Three-index conditions on a few orbitals: doublet Ca₂⁻, (5e, 8o)

The bond length is set to 3.56 Å. H is the Coulomb Hamiltonian of 5 electrons in the 8 natural orbitals of a ²B₂u CASSCF/cc-pVDZ solution, with 18 inner orbitals (5 ag, 2 b₂g, 2 b₃g, 5 b₁u, 2 b₂u, 2 b₃u) kept full. This finite model is defined by its integrals in double precision, and its lower bounds say nothing about the continuum.

Orbitals (D2h labels; main atomic weights):
1 (ag): σ; Ca 4s 98%
2 (b₁u): σ*; Ca 4s 89%, Ca 4p 9%
3 (b₂u): π; Ca 4p 90%, non-valence 10%
4 (ag): σ; Ca 4p 94%
5 (b₃u): π; Ca 4p 98%
6 (b₂g): π*; Ca 4p 98%
7 (b₁u): σ*; Ca 4p 80%, Ca 4s 7%, non-valence 13%
8 (b₃g): π*; Ca 4p 99%

The determinant Φ with occupations |22100000⟩ and unpaired spins up lies at −1353.4861 hartree. E is H's lowest doublet eigenvalue, in millihartree (mEh) from there, and −E will be called the correlation energy. On which orbitals must T1 and T2′ be imposed to mend the DQG lower bound?

Energy bounds are rounded outwards (lower ones down, upper ones up). The gaps and percentages that follow come from the printed numbers.

⟨H⟩ is linear in the one- and two-electron density matrices (the moments), so its minimum under conditions that every state obeys is a lower bound, here certified in interval arithmetic. The minimizing moments are called the optimum. With annihilators a, occupations n = a†a and their total N, ⟨B†B⟩ ≥ 0 for any linear combination B of monomials aa (D), a†a† (Q) or a†a (G). For aaa (T1) or a†aa (T2), the three-electron terms cancel in ⟨B†B + BB†⟩ ≥ 0. T2′ is ⟨B†B + CC†⟩ ≥ 0, where C is of type a†aa and B adds single annihilators to it. With S_z = S = 1/2, the sum rules are ⟨X(N↑ − 3)⟩ = ⟨X(N↓ − 2)⟩ = ⟨XS₊⟩ = 0 for X = 1 or a†a.

Full CI (126 ²B₂u functions) gives a state Ψ with the leading weights |22100000⟩ 0.812, |20120000⟩ 0.034, |11101100⟩ 0.032, |12110000⟩ 0.020, |11110010⟩ 0.016, |20102000⟩ 0.012 and occupations 1.868, 1.784, 0.991, 0.140, 0.083, 0.063, 0.036, 0.035. Ψ proves E ≤ −48.984 and is numerically exact, so a lower bound's gap to that is its own slack. DQG gives E ≥ −58.39 in 0.4 s, a gap of 9.406 mEh, or 19% of the correlation energy.

Restricted to k orbitals, T1 and T2′ are matrices with one row for each operator, or C(2k,3) + 2k C(2k,2) + 2k rows. The DQG optimum, with (uncertified) occupations 1.828, 1.741, 0.930, 0.193, 0.127, 0.074, 0.047, 0.060, violates them by over 10⁻⁵ on 2 of the 28 pairs, 22 of the 56 triples and 57 of the 70 quadruples of orbitals. An eigenvalue is the least value of a condition's mean square over B with coefficients of norm 1. Each line below adds the conditions on one of the most violated sets to DQG, or on all sets of a size at once, as separate matrices.
orbitals | rows | lowest eigenvalue | E ≥ | DQG gap closed
{5,6} | 32 | −0.0057 | −58.37 | 0.2%
{1,2} | 32 | −0.0026 | −58.39 | 0%
{1,2,4} | 116 | −0.020 | −58.26 | 1.4%
{1,3,4} | 116 | −0.0077 | −58.37 | 0.2%
{2,4,7} | 116 | −0.0075 | −58.35 | 0.4%
{1,2,3,4} | 288 | −0.036 | −58.08 | 3.3%
{1,2,4,7} | 288 | −0.028 | −57.80 | 6.3%
{1,2,4,6} | 288 | −0.025 | −58.23 | 1.7%
{1,2,4,8} | 288 | −0.023 | −58.24 | 1.6%
all pairs | 896 | – | −58.37 | 0.2%
all triples | 6496 | – | −58.16 | 2.4%

Now grow the best of those quadruples, 1 [σ], 2 [σ*], 4 [σ] and 7 [σ*], by adding each time the orbital that exposes the lowest eigenvalue. The DQG optimum violates T2′ on the set. Take B₁ = a†₄↓a₄↑a₂↑ and B₂ = a†₄↓a₇↑a₄↑ (braces are anticommutators).
rounded mean of | Ψ | DQG
{B₁†, B₁} = n₂↑n₄↑(1−n₄↓) + (1−n₂↑)(1−n₄↑)n₄↓ = n₄↓ + n₂↑n₄↑ − n₂↑n₄↓ − n₄↑n₄↓ | 0.029 | 0.050
{B₂†, B₂} = n₄↑(1−n₄↓)n₇↑ + (1−n₄↑)n₄↓(1−n₇↑) | 0.009 | 0.000
{B₁†, B₂} = −[n₄↑(1−n₄↓) − (1−n₄↑)n₄↓]a†₂↑a₇↑ = −(n₄↑ − n₄↓)a†₂↑a₇↑ | 0.007 | 0.018
In the last column B₂ has a mean square of about zero, which by Cauchy–Schwarz leaves no room for such a cross term. For B = B₁ − 2B₂, ⟨B†B + BB†⟩ = 0.050 + 4×0.000 − 4×0.018 = −0.022, against 0.037 in Ψ. With 288 rows on {1,2,4,7} (0.4 s), E ≥ −57.80: 6.3% of the DQG gap is closed.

Adding orbital 3, 5, 6 or 8 would expose an eigenvalue of −0.019, −0.0082, −0.0035 or −0.0053, so 3 [π] is next. The previous optimum violates T2′ on the enlarged set. Take B₁ = a†₁↑a₃↓a₂↓, B₂ = a†₂↑a₃↓a₁↓ and B₃ = a†₇↑a₃↓a₁↓.
rounded mean of | Ψ | optimum
{B₁†, B₁} = (1−n₁↑)n₂↓n₃↓ + n₁↑(1−n₂↓)(1−n₃↓) = n₁↑ − n₁↑n₂↓ − n₁↑n₃↓ + n₂↓n₃↓ | 0.0710 | 0.0875
{B₂†, B₂} = n₁↓(1−n₂↑)n₃↓ + (1−n₁↓)n₂↑(1−n₃↓) | 0.0268 | 0.0173
{B₃†, B₃} = n₁↓n₃↓(1−n₇↑) + (1−n₁↓)(1−n₃↓)n₇↑ | 0.0107 | 0.0117
{B₁†, B₂} = −[n₃↓ + (1−n₃↓)]a†₂↑a†₂↓a₁↓a₁↑ = −a†₂↑a†₂↓a₁↓a₁↑ | −0.0335 | −0.0327
{B₁†, B₃} = [n₃↓ + (1−n₃↓)]a†₂↓a†₇↑a₁↓a₁↑ = a†₂↓a†₇↑a₁↓a₁↑ | −0.0029 | −0.0004
{B₂†, B₃} = −[n₁↓n₃↓ − (1−n₁↓)(1−n₃↓)]a†₇↑a₂↑ = (1 − n₁↓ − n₃↓)a†₇↑a₂↑ | 0.0061 | 0.0111
For B = B₁ + 3B₂ − 2B₃, the last column gives ⟨B†B + BB†⟩ = 0.0875 + 9×0.0173 + 4×0.0117 − 6×0.0327 + 4×0.0004 − 12×0.0111 = −0.0378, against 0.0924 in Ψ. With 580 rows on {1,2,3,4,7} (0.7 s), E ≥ −57.10: 14% of the DQG gap is closed.

Adding orbital 5, 6 or 8 would expose an eigenvalue of −0.0086, −0.0040 or −0.023, so 8 [π*] is next. The previous optimum violates T2′ on the enlarged set. Take B₁ = a†₁↓a₈↑a₇↑ and B₂ = a†₈↓a₈↑a₃↑.
rounded mean of | Ψ | optimum
{B₁†, B₁} = (1−n₁↓)n₇↑n₈↑ + n₁↓(1−n₇↑)(1−n₈↑) = n₁↓ − n₁↓n₇↑ − n₁↓n₈↑ + n₇↑n₈↑ | 0.893 | 0.880
{B₂†, B₂} = n₃↑n₈↑(1−n₈↓) + (1−n₃↑)(1−n₈↑)n₈↓ | 0.008 | 0.001
{B₁†, B₂} = [n₈↑ + (1−n₈↑)]a†₇↑a†₈↓a₃↑a₁↓ = a†₇↑a†₈↓a₃↑a₁↓ | 0.034 | 0.068
In the last column the cross term's size exceeds the Cauchy–Schwarz limit √(0.880×0.001) = 0.030. For B = B₁ − 9B₂, ⟨B†B + BB†⟩ = 0.880 + 81×0.001 − 18×0.068 = −0.263, against 0.929 in Ψ. With 1,024 rows on {1,2,3,4,7,8} (1.4 s), E ≥ −53.89: 48% of the DQG gap is closed.

Adding orbital 5 or 6 would expose an eigenvalue of −0.0098 or −0.0070, so 5 [π] is next. The previous optimum violates T2′ on the enlarged set. For B = a†₈↓a₈↑a₅↑, {B†, B} = n₅↑n₈↑(1−n₈↓) + (1−n₅↑)(1−n₈↑)n₈↓ = n₈↓ + n₅↑n₈↑ − n₅↑n₈↓ − n₈↑n₈↓ has the mean 0.0035 in Ψ, but −0.0014 in that optimum. With 1,652 rows on {1,2,3,4,5,7,8} (2.1 s), E ≥ −53.40: 53% of the DQG gap is closed.

Orbital 6 [π*] comes last. The previous optimum violates T1 on the enlarged set. Take B₁ = a₈↑a₆↑a₁↑, B₂ = a₆↑a₃↑a₂↑ and B₃ = a₅↑a₃↑a₁↑.
rounded mean of | Ψ | optimum
{B₁†, B₁} = n₁↑n₆↑n₈↑ + (1−n₁↑)(1−n₆↑)(1−n₈↑) = 1 − n₁↑ − n₆↑ − n₈↑ + n₁↑n₆↑ + n₁↑n₈↑ + n₆↑n₈↑ | 0.0379 | 0.0495
{B₂†, B₂} = n₂↑n₃↑n₆↑ + (1−n₂↑)(1−n₃↑)(1−n₆↑) | 0.0158 | 0.0178
{B₃†, B₃} = n₁↑n₃↑n₅↑ + (1−n₁↑)(1−n₃↑)(1−n₅↑) | 0.0213 | 0.0086
{B₁†, B₂} = −[n₆↑ + (1−n₆↑)]a†₁↑a†₈↑a₃↑a₂↑ = −a†₁↑a†₈↑a₃↑a₂↑ | 0.0035 | 0.0000
{B₁†, B₃} = [n₁↑ + (1−n₁↑)]a†₆↑a†₈↑a₅↑a₃↑ = a†₆↑a†₈↑a₅↑a₃↑ | 0.0025 | 0.0169
{B₂†, B₃} = [n₃↑ + (1−n₃↑)]a†₂↑a†₆↑a₅↑a₁↑ = a†₂↑a†₆↑a₅↑a₁↑ | −0.0119 | −0.0105
For B = B₁ − 2B₂ − 3B₃, the last column gives ⟨B†B + BB†⟩ = 0.0495 + 4×0.0178 + 9×0.0086 − 4×0.0000 − 6×0.0169 − 12×0.0105 = −0.0293, against 0.1210 in Ψ.
The previous optimum violates T2′ on the enlarged set. Take B₁ = a†₂↓a₆↑a₅↑ and B₂ = a†₅↓a₆↑a₂↑.
rounded mean of | Ψ | optimum
{B₁†, B₁} = (1−n₂↓)n₅↑n₆↑ + n₂↓(1−n₅↑)(1−n₆↑) = n₂↓ − n₂↓n₅↑ − n₂↓n₆↑ + n₅↑n₆↑ | 0.867 | 0.839
{B₂†, B₂} = n₂↑(1−n₅↓)n₆↑ + (1−n₂↑)n₅↓(1−n₆↑) | 0.016 | 0.006
{B₁†, B₂} = −[n₆↑ + (1−n₆↑)]a†₅↑a†₅↓a₂↓a₂↑ = −a†₅↑a†₅↓a₂↓a₂↑ | 0.108 | 0.092
In the last column the cross term's size exceeds the Cauchy–Schwarz limit √(0.839×0.006) = 0.071. For B = B₁ − 7B₂, ⟨B†B + BB†⟩ = 0.839 + 49×0.006 − 14×0.092 = −0.155, against 0.139 in Ψ. With 2,496 rows on {1,2,3,4,5,6,7,8} (3.7 s), E ≥ −49.589: 94% of the DQG gap is closed, and 0.605 mEh (1.2% of the correlation energy) is left.

So 6 of the 8 orbitals, with 41% of the rows, bring 51% of what all 8 gain.